Casimir inequalities for the spin-(2, ½) Heisenberg ladder with unequal legs

Each cell n ∈ ℤ has spins aₙ and bₙ of lengths 2 and ½ (ħ = 1), and

H = Σₙ [2 aₙ·aₙ₊₁ + bₙ·bₙ₊₁ + 3 aₙ·bₙ].

Bound the ground-state energy per cell, e, in exact rationals by adding angular momenta.

Bounds and percentage ranges are rounded outwards (lower ends down, upper ends up), but a fraction's decimal after ≈ is rounded to the nearest. The gap and percentages come from the printed bounds.

Averaged over n, let x = ⟨aₙ·aₙ₊₁⟩, y = ⟨bₙ·bₙ₊₁⟩ and z = ⟨aₙ·bₙ⟩, so that e = 2x + y + 3z. A block here is two groups of spins, with one coupling inside each and one between them. The pairs in a group of total length A add up to [A(A + 1) − Σs(s + 1)]/2, and groups of lengths A ≥ B have a scalar product in [−B(A + 1), AB]. A block's lowest level is a linear inequality on the means, and a linear program combines these.

Single bonds give x ≥ −6, y ≥ −3/4 and z ≥ −3/2, so e ≥ −12 − 3/4 − 9/2 = −69/4 = −17.25.

Blocks of three spins:
- a₂·(a₁ + a₃) ≥ −2×(4 + 1), so x ≥ −5 (the last optimum had −6).
- b₂·(b₁ + a₂) ≥ −½×(5/2 + 1), so y + z ≥ −7/4 (was −9/4).
Then e = 2x + (y + z) + 2z ≥ −10 − 7/4 − 3 = −59/4 = −14.75. An optimal point is x = −5, y = −1/4, z = −3/2.

Blocks of four spins:
- a₂·(a₁ + b₂ + a₃) ≥ −2×(9/2 + 1), so 2x + z ≥ −11 (was −23/2).
Then e = (2x + z) + (y + z) + z ≥ −11 − 7/4 − 3/2 = −57/4 = −14.25. An optimal point is x = −19/4, y = −1/4, z = −3/2. Such blocks of five or six gain nothing in x, y and z alone.

All two-group blocks of up to six among seven consecutive spins (ordered a₁, b₁, a₂, …), with 10 unknowns, stay at −57/4.

From above, take products of blocks in which two groups at full length are coupled to their least total spin. The projection theorem gives the moments, and a bond between blocks has their product. Periods of 1, 2, 3 and 4 cells were searched.
- Single spins, repeated every two cells: point a₁, b₂ up and b₁, a₂ down. Then x = −4, y = −1/4 and z = −1, so e ≤ −45/4 = −11.25.
- Pairs: nothing lower was found.
- Up to five spins, repeated every four cells: couple a₁ + b₂ + a₃ (spin 9/2) with a₂ to total spin 5/2, pointing up, so that, for example, ⟨a₂·b₂⟩ = −11/9, ⟨a₁·a₂⟩ = −44/9, ⟨bᶻ₂⟩ = 55/126, ⟨aᶻ₁⟩ = 110/63 and ⟨aᶻ₂⟩ = −10/7; couple b₃ + a₄ + b₅ (spin 3) with b₄ to total spin 5/2, pointing down, so that, for example, ⟨a₄·b₄⟩ = −4/3, ⟨b₃·b₄⟩ = −1/3, ⟨aᶻ₄⟩ = −40/21, ⟨bᶻ₃⟩ = −10/21 and ⟨bᶻ₄⟩ = 5/14. Then x = (−2×44/9 − 2×4400/1323)/4 = −5434/1323, y = (−2×275/1323 − 2×1/3)/4 = −358/1323 and z = (−2×1100/1323 − 11/9 − 4/3)/4 = −5581/5292, so e ≤ −20549/1764 ≈ −11.6491.

Numerically, locally translation-invariant density matrices on 7 spins certify e ≥ −13.834 (0.4 s for the best cluster tried), and a matrix-product state of bond dimension 32 certifies e ≤ −13.376 (0.8 s). The gap between the rational bounds −57/4 and −20549/1764 is 2.601, about 19% of |e| ≈ 13.376. By the numerical bounds, the rational lower bound's own error is 15 to 34% of that gap.

The matrix-product state has x = −4.509, y = −0.254 and z = −1.368 (uncertified). Its excess over −57/4, which includes its own error, is the sum of each inequality's slack times its multiplier:

inequality | slack | multiplier | product
2x + z ≥ −11 | 0.614 | 1 | 0.614
y + z ≥ −7/4 | 0.128 | 1 | 0.128
z ≥ −3/2 | 0.132 | 1 | 0.132

These products, from the rounded means, add up to 0.874.

With coupling J on the z bonds, e = 2x + y + Jz. Other blocks then matter too:
- b₂·(b₁ + b₃) ≥ −½×(1 + 1), so y ≥ −1/2.
- b₂·(b₁ + a₂ + b₃) ≥ −½×(3 + 1), so 2y + z ≥ −2.

J | optimal x, y, z | e ≥
0 to 3/2 | −5, −1/2, −1 | −21/2 − J
3/2 to 8 | −19/4, −1/4, −3/2 | −39/4 − (3/2)J